A Delsarte–Yudin test of a set of 9 × 9 product states as a ground state of exp(−4r²) on ℂP⁸

N = 81 pure states of a system with 9 levels act as classical particles. Unit vectors x and y have the distance r = √(1 − |⟨x,y⟩|²). The energy E sums exp(−4r²) over all 3240 pairs, and E₀ is its minimum. The candidate is the products of one each of a qutrit's 9 equiangular (Hesse) states and a qutrit's 9 equiangular (Hesse) states.

Bounds are rounded outwards (lower ones down, upper ones up). Unlike other decimals, differences from a bound (also as percentages) use its printed value.

Squared overlaps multiply. Within the factors they are 1 (×1), 1/4 (×8); 1 (×1), 1/4 (×8).

With t = |⟨x,y⟩|², a pair has f(t) = exp(4t − 4). The zonal polynomials of ℂP⁸ are P₁ = (9t − 1)/8, P₂ = (55t² − 20t + 1)/36, P₃ = (286t³ − 198t² + 33t − 1)/120, … Decimals are calculated from unrounded values, and then rounded.
t | partners n | f | P₁ | P₂ | P₃
1/16 | 64 | 0.0235177 | −7/128 | −1/1024 | 49/16384
1/4 | 16 | 0.0497871 | 5/32 | −1/64 | −7/1280
So E/N = ½ Σ n f = 1.15086. The candidate's structure factors S_k = 1 + Σ n P_k are S₁ = 0, S₂ = 11/16, S₃ = 1413/1280, so it's a 1-design. Any configuration's S_k are sums of squares, and for h = Σ c_k P_k,
2E/N = 81c₀ − h(1) + Σ n (f − h) + Σ_(k≥1) c_k S_k.
A bound needs h ≤ f and c₁, c₂, … ≥ 0.

Interpolating f at its own 1/16, 1/16, 1/4, 1/4 gives Newton coefficients 0.0235177, 0.094071, 0.245504, 0.370152, and h = 0.0313387 + 0.147263 P₁ + 0.237571 P₂ + 0.155308 P₃. It proves E₀/N ≥ 0.9834, and misses the candidate by (c₂S₂ + c₃S₃)/2 ≈ 0.167.

With S₁ = 0 the 80 partners have the mean t = 1/10, so Jensen's inequality suggests a tangent there. At t = 1/10, f = 0.0273237 and f′ = 0.109295, so the tangent is h = 0.0285381 + 0.097151 P₁. The slack f − h = (t − 1/10)² f⁽²⁾(ξ)/2 is nonnegative, like every derivative of f. Hence E₀/N ≥ (81c₀ − h(1))/2 ≈ (81 × 0.0285381 − 0.125689)/2, and
1.0929 ≤ E₀/N ≤ 1.1509.

These bounds differ by 0.0580, which is 54% of the 0.108 saved over random positions. Of the slack, 16.2% comes from t = 1/16 and 83.8% from t = 1/4. The candidate is not a ground state: numerical descent reaches a verified E/N ≤ 1.0995, which is below the candidate's E/N by 0.0514, or 89% of the gap. So 1.0929 ≤ E₀/N ≤ 1.0995.